Delsarte–Yudin bounds for 23 particles on a circle with the dome-shaped repulsion max(0, 1 − (r/1.7)²)²

N = 23 classical particles lie on the unit circle in ℝ², and r is the chord between two. The energy E sums max(0, 1 − (r/1.7)²)² over all 253 pairs, and E₀ is its minimum. Particles may coincide.

Bounds are rounded outwards (lower ones down, upper ones up). Gaps and the slack on the trial come from the printed bounds, and shares of the slack are rounded so that they add up.

Write max(0, 1 − (r/1.7)²)² as f(t), with t = x·y = 1 − r²/2. For a pair at the angle θ put P_k(t) = cos kθ. By the addition theorem, each structure factor S_k = 1 + (2/23) Σ_pairs P_k(t) is a sum of squares. For h = Σ c_k P_k,
E = 264.5 c₀ − 11.5 h(1) + Σ_pairs (f − h) + 11.5 Σ_(k≥1) c_k S_k,
so E₀ ≥ 264.5 c₀ − 11.5 h(1) if h ≤ f and c₁, c₂, … ≥ 0. Numerically f = 0.307 + 0.476 P₁ + 0.201 P₂ + 0.0234 P₃ − 0.0104 P₄ + 0.00195 P₅ + 0.00152 P₆ + … The negative P₄ term rules out h = f.

Linear programs find h, and interval arithmetic proves h ≤ f. The dual optimum (uncertified) gives a particle w partners at each contact point t, and its first negative S_k shows the least degree worth trying next.
degree | t (w) with w ≥ 0.01 | f(t) | lower bound | next S_k ≤ −0.002 (k ≤ 30) | seconds
1 | −0.045 (22) | 0.077 | 19.3 | S₂ = −21 | 0.06
2 | −1 (7.5), 0.452 (14.5) | 0, 0.385 | 64.12 | S₃ = −21 | 0.05
3 | −1 (5.8), 0 (11.5), 1 (4.8) | 0, 0.095, 1 | 67.167 | – | 0.05

The best of 300 descents puts the particles on 4 sites, to within r = 0.02: 3 sites holding 6 and 1 site holding 5. Pairs of sites lie at t = −1 (×1), −0.997 (×1), −0.040 (×2), 0.040 (×2). Its S_k start 0.012, 0.040, 0.26, 23, 0.087, 0.018. Its verified energy gives 67.167 ≤ E₀ ≤ 67.416. Random positions average 77.76, so the correlation energy (the amount that the upper bound saves) is 10.34. Relative to the correlation energy, the gap is 465% at degree 1, 32% at 2 and 2.4% at 3.

A short certificate is exactly
h = 0.29739 + 0.4816 P₁ + 0.2026 P₂ + 0.0184 P₃,
with h ≤ f proved on 12 subintervals. It has h(1) = 0.99999 against f(1) = 1, so E₀ ≥ 67.159. Its slack on the trial is 0.257. From unrounded values, the S_k supply 83.2% of that, including S₁ (24.9%), S₂ (36.6%) and S₃ (21.7%). The table shares out the rest, assigning the trial's pairs to the nearest local minimum of f − h.
t | P₁, P₂, P₃ | f | h | pairs | share of slack
−1 | −1, 1, −1 | 0 | −0.00001 | 66 | 7.8%
0.001 | 0.001, −1, −0.003 | 0.09527 | 0.09522 | 132 | 8.8%
1 | 1, 1, 1 | 1.00000 | 0.99999 | 55 | 0.2%

The same h gives E₀ ≥ 0.148695N² − 0.499995N for every N.
N | lower | trial's sites × occupancy | upper
21 | 55.074 | 1×6 + 3×5 | 55.347
22 | 60.968 | 2×6 + 2×5 | 61.287
23 | 67.159 | 3×6 + 1×5 | 67.416
24 | 73.64844 | 4×6 | 73.65674
25 | 80.434 | 1×7 + 3×6 | 80.708

Must particles come close? If all pairs have r ≥ r₀, h ≤ f is only needed there, and degree 30 gives E ≥ 67.173 for r₀ = 0.02, E ≥ 67.203 for r₀ = 0.05 and E ≥ 67.657 for r₀ = 0.1. The last exceeds the upper bound, so every ground state has a pair with r < 0.1.